Sturmian bounds for H₈⁷⁺ as a piece of the face-centred cubic lattice

Nuclei 1–8, each of charge 1, are fixed at (0,0,1), (1,1,1), (1,2,0), (2,0,1), (2,2,1), (3,0,0), (3,1,1) and (4,2,1), in units of 0.8/√2. An electron in ℝ³, at distances r₁, …, r₈ from them, has H = −½Δ − 1/r₁ − … − 1/r₈ in atomic units. We enclose its ground energy E.

Bounds are rounded outwards (lower ones down, upper ones up), and the ratios Mv/v up for E's lower bound and down for its upper one. Gaps and percentages of −E come from the printed bounds.

The point group C₂ makes the sites within {1,8}, {2,7}, {3,6} and {4,5} equivalent. The table gives the distances Rᵢⱼ, the potential of the other charges Zⱼ, and ⟨H⟩ (rounded up) in each nucleus's own 1s orbital. Distances, overlaps and matrices are shown rounded, but used unrounded.
site | to 1 | to 2 | to 3 | to 4 | to 5 | to 6 | to 7 | to 8 | Σ Zⱼ/Rᵢⱼ | 1s energy
1 | 0 | 0.8 | 1.39 | 1.13 | 1.6 | 1.79 | 1.79 | 2.53 | 4.99 | −4.57
2 | 0.8 | 0 | 0.8 | 0.8 | 0.8 | 1.39 | 1.13 | 1.79 | 7.16 | −5.50
3 | 1.39 | 0.8 | 0 | 1.39 | 0.8 | 1.6 | 1.39 | 1.79 | 5.85 | −5.00
4 | 1.13 | 0.8 | 1.39 | 0 | 1.13 | 0.8 | 0.8 | 1.6 | 6.86 | −5.43
Site 2 gives E ≤ −5.50, and merging all 8 units of charge gives E ≥ −32.

In the inner product of −½Δ + k²/2, k/rᵢ = Σₙ Pᵢₙ/n, where Pᵢₙ projects on the n² Sturmians of shell n about site i (hydrogen orbitals, all with exponent k). So H ≥ −k²/2 exactly when K = Σ ZᵢPᵢₙ/n is at most k (Birman–Schwinger). Past shell N, replacing 1/n by 1/(N+1) raises K and gives a lower bound on E, while replacing it by 0 gives an upper bound. As Σₙ Pᵢₙ = 1, either leaves a finite matrix.

For N = 1, K ≤ 4 + ½Σ ZᵢPᵢ₁, and that sum's nonzero eigenvalues are those of Mᵢⱼ = S(Rᵢⱼ)Zⱼ, with the overlap S(R) = (1+kR)e^(−kR). For a positive v, the top one lies between the least and greatest (Mv)ᵢ/vᵢ (Collatz–Wielandt). At k = 4.8, S(0.8) = 0.104, S(1.13) = 0.028, S(1.39) = 0.0099, S(1.6) = 0.0040, S(1.79) = 0.0018 and the rest are under 0.0005. Here are M, with its columns summed over equivalent sites, and a v:
M | 1,8 | 2,7 | 3,6 | 4,5 | v | Mv/v
1 | 1.000 | 0.106 | 0.012 | 0.032 | 1 | 1.150
2 | 0.106 | 1.028 | 0.114 | 0.208 | 1 | 1.456
3 | 0.012 | 0.114 | 1.004 | 0.114 | 1 | 1.244
4 | 0.032 | 0.208 | 0.114 | 1.028 | 1 | 1.383
So K ≤ 4 + 1.456/2 ≤ 4.8, and E ≥ −11.52.
For the upper bound, K ≥ Σ ZᵢPᵢ₁. At k = 2.55, S(0.8) = 0.395, S(1.13) = 0.217, S(1.39) = 0.132, S(1.6) = 0.086, S(1.79) = 0.058 and S(2.53) = 0.012. Here are M, with its columns summed over equivalent sites, and a v:
M | 1,8 | 2,7 | 3,6 | 4,5 | v | Mv/v
1 | 1.012 | 0.453 | 0.190 | 0.303 | 2 | 2.810
2 | 0.453 | 1.217 | 0.528 | 0.791 | 4 | 2.630
3 | 0.190 | 0.528 | 1.086 | 0.528 | 3 | 2.620
4 | 0.303 | 0.791 | 0.528 | 1.217 | 4 | 2.554
So K reaches 2.554 ≥ 2.55, and E ≤ −3.25125.

More shells, with k tuned, give these bounds in interval arithmetic. Only functions invariant under C₂ are needed, as the ground state is positive.
N | functions | tail 8/(N+1) | lower | upper | gap/(−E) | time
1 | 4 | 4 | −11.0 | −3.3 | 103% | 20 ms
2 | 20 | 8/3 | −8.05 | −5.46 | 35% | 10 ms
3 | 56 | 2 | −7.62 | −6.80 | 11% | 20 ms
4 | 120 | 8/5 | −7.55 | −7.32 | 3.1% | 30 ms
6 | 364 | 8/7 | −7.517 | −7.486 | 0.41% | 0.1 s
8 | 816 | 8/9 | −7.512 | −7.500 | 0.16% | 0.5 s
10 | 1540 | 8/11 | −7.5100 | −7.5036 | 0.085% | 2.1 s
From N = 6 to 10 the gap falls like N^−3.1. The upper bound passes site 2's −5.50 by N = 3. An uncertified Ritz calculation in 380 Gaussians gives −7.5074.

A cut only misprices the weight beyond it. Here, uncertified, are the N = 10 trial state's weights ⟨Pᵢₙ⟩ in percent, the Gaussians' ⟨1/rᵢ⟩ = −∂E/∂Zᵢ, and the same derivative of the N = 2 lower bound.
site | n=1 | 2 | 3 | 4 | 5 | n>5 | ⟨1/rᵢ⟩ | at N=2
1 | 3.3 | 15.9 | 34.0 | 30.6 | 11.4 | 4.8 | 0.808 | 1.08
2 | 29.3 | 41.6 | 22.8 | 4.6 | 0.9 | 0.8 | 1.44 | 1.67
3 | 10.6 | 31.4 | 37.6 | 15.9 | 2.6 | 1.9 | 1.06 | 1.29
4 | 26.7 | 43.7 | 24.4 | 3.8 | 0.7 | 0.7 | 1.41 | 1.61
So ⟨−½Δ⟩ ≈ −7.507 + 2×0.808 + 2×1.44 + 2×1.06 + 2×1.41 ≈ 1.9. Cutting only some sites from 8 shells to 2 drops the lower bound from −7.512 to −7.773 for {1,8} (3.5% of −E), −7.622 for {3,6} (1.5%), −7.550 for {2,7} (0.51%) and −7.545 for {4,5} (0.44%).

Taking one nucleus away, with the others fixed, releases its repulsion less the rise in E:
removed | N | new E | repulsion lost | net energy released
1 | 7 | [−6.754, −6.739] | [4.9938, 4.9939] | [4.222, 4.245]
2 | 7 | [−6.258, −6.241] | [7.1645, 7.1646] | [5.895, 5.919]
3 | 7 | [−6.547, −6.530] | [5.8490, 5.8491] | [4.869, 4.893]
4 | 7 | [−6.261, −6.243] | [6.8644, 6.8645] | [5.597, 5.622]
Losing nucleus 2 provably releases most among these.